Weighted cluster bounds for the Kondo–Heisenberg model on the ladder with unequal legs at n = 1

Spin-½ electrons move on an infinite one-dimensional lattice with sites A and B in each cell. Each site i also has a localized spin ½, labelled i′. Each cell's bonds, with the far end's cell offset in brackets, are of three types:
  α (one leg): A–A(1), with t = 1, J′ = 0.2
  β (the other leg): B–B(1), with t = 0.7, J′ = 0.1
  γ (rungs): A–B, with t = 0.5, J′ = 0.05
Each site has three bonds.

  H = Σ_bonds [−t T_ij + J′ S_i′·S_j′] + Σ_sites J_K S_i·S_i′,

with T_ij = Σ_σ (c†_iσ c_jσ + h.c.) and S_i the spin at i. Here J_K = 1. There is n = 1 electron per site, and e is the ground-state energy per site. How well do clusters of 2 to 5 sites bound e from below?

Bounds are rounded outwards (lower ones down, upper ones up), and levels are rounded down unless marked “about”. Gaps and percentages come from the printed numbers.

Single bonds. Sharing each site's terms equally among its bonds writes H as a sum of two-site operators h.
  α, 1 per cell (1 = A, 2 = A): h = −T_12 + 0.2 S_1′·S_2′ + (1/3)(S_1·S_1′ + S_2·S_2′). With N = 0 to 4 electrons the lowest levels are −0.15, −2/15 − (1/30)√949 ≥ −1.1602, −2.1722, −2/15 − (1/30)√949 ≥ −1.1602 and −0.15.
  β, 1 per cell (1 = B, 2 = B): h = −0.7 T_12 + 0.1 S_1′·S_2′ + (1/3)(S_1·S_1′ + S_2·S_2′). The levels are −0.075, −13/120 − (1/60)√2011 ≥ −0.8558, −1.5102, −13/120 − (1/60)√2011 ≥ −0.8558 and −0.075.
  γ, 1 per cell (1 = A, 2 = B): h = −0.5 T_12 + 0.05 S_1′·S_2′ + (1/3)(S_1·S_1′ + S_2·S_2′). The levels are −0.0375, −0.6726, −1.0930, −0.6726 and −0.0375.
The minima add, so e ≥ [−2.1722 − 1.5102 − 1.093]/2 = −2.3877.

Upper bounds come from trial states. Uncorrelated sites, filled at random so as to minimize just the on-site terms, have energy −0.75. A Fermi sea among frozen local spins (hardly any net spin) gives e ≤ −1.2199. Matrix-product states of bond dimension 16, 40 and 100 give e ≤ −1.2087, −1.3078 and −1.3293. A gap is the distance from a lower bound to −1.3293, relative to the energy −0.75 + 1.3293 = 0.5793 gained over the uncorrelated sites.

Anderson's clusters. Averaging a ground state over the lattice's symmetries keeps its energy and gives equivalent terms equal means. So if a cluster operator h has the same total coefficient, for each type of term, as one cell of H, then 2e = ⟨h⟩, which is at least the lowest level λ of h over all sectors of particle number and Sᶻ. Particle–hole symmetry makes a chemical potential unnecessary. A cluster's means refer to the lowest state of h, or to a mixture if there are several. Several clusters (I, II, …) may share h, and then their λ add. In equal sharing, each of them counts once for every symmetric copy that it has per cell. The table gives the lower bound on e when each total is shared equally, and when the shares are optimized. Sites are named by position, so B1 is site B of cell 1.
row | sites | shape | bonds | largest sector | equal weights | optimized | gap | seconds
(a) | A0 B0 A1; B0 B1 B2 | path; path | 1α 1γ; 2β | 56 | −1.9326 | −1.8096 | 83% | 0.2
(b) | A0 B0 A1 B1 | 4-ring | 1α 1β 2γ | 346 | −1.8893 | −1.8893 | 97% | <0.1
(c) | A0 B0 A1 B1 A2 | 4-ring, one dangling site | 2α 1β 2γ | 2252 | −1.6772 | −1.6086 | 48% | 3

Number the sites as listed, from 1. Row (a) has bonds α 13, γ 12 in I and β 12 23 in II. In its certificate, h is the sum over rows of the coefficient times the average of the operators.
operators | equal share | mean at equal shares (uncertified) | optimized coefficient, rounded
S_i·S_i′ on A, total 1:
  I: S_1·S_1′ | 1/2 | −0.11 | 0.94
  I: S_3·S_3′ | 1/2 | −0.14 | 0.06
S_i·S_i′ on B, total 1:
  I: S_2·S_2′ | 2/5 | −0.64 | 0
  II: S_1·S_1′, S_3·S_3′ | 2/5 | −0.36 | 0
  II: S_2·S_2′ | 1/5 | −0.10 | 1
The terms that leave no choice add −T_13 − 0.5 T_12 + 0.2 S_1′·S_3′ + 0.05 S_1′·S_2′ on I; −0.7(T_12 + T_23)/2 + 0.1(S_1′·S_2′ + S_2′·S_3′)/2 on II.
With 0, 1, 2, … electrons the lowest levels are about −0.15, −1.54, −2.435, −2.437, −2.435, −1.54, −0.15 on I; −0.05, −1.00, −1.183, −1.183, −1.183, −1.00, −0.05 on II. The proved minima give e ≥ [−2.4367 − 1.1831]/2 = −1.8099. A separate certificate, not shown, has less rounded coefficients, and its own minima over all particle numbers give −1.8096. Equal weights let ⟨S_2·S_2′⟩ in II exceed ⟨S_2·S_2′⟩ in I by 0.54, and the optimum brings both to about −0.34.

Reweighting (a) gains 0.1230, or 20% of its gap at equal weights.

The gap 0.4803 of (a) splits among the terms of H by the difference of their uncertified means:
term | coefficient per site | mean in the bound | in the best trial state | part of the gap
T_ij on α bonds | −0.5 | 1.7470 | 1.0616 | 0.3427
T_ij on β bonds | −0.35 | 1.1498 | 0.8697 | 0.0980
T_ij on γ bonds | −0.25 | 0.8740 | 0.3669 | 0.1268
S_i·S_i′ on A | 0.5 | −0.1043 | −0.2759 | −0.0858
S_i·S_i′ on B | 0.5 | −0.3400 | −0.4304 | −0.0452
S_i′·S_j′ on α bonds | 0.1 | −0.7087 | −0.3396 | 0.0369
S_i′·S_j′ on β bonds | 0.05 | −0.3818 | −0.2443 | 0.0069
S_i′·S_j′ on γ bonds | 0.025 | −0.1218 | −0.1249 | −0.0001
These approximate parts add up to 0.4802.

Result: −1.6086 ≤ e ≤ −1.3293, a gap of 48%. The lower bound comes from row (c), by a separate certificate that is not shown. The best mean-field energy found, −1.2199, is too high by 0.1094 to 0.3887.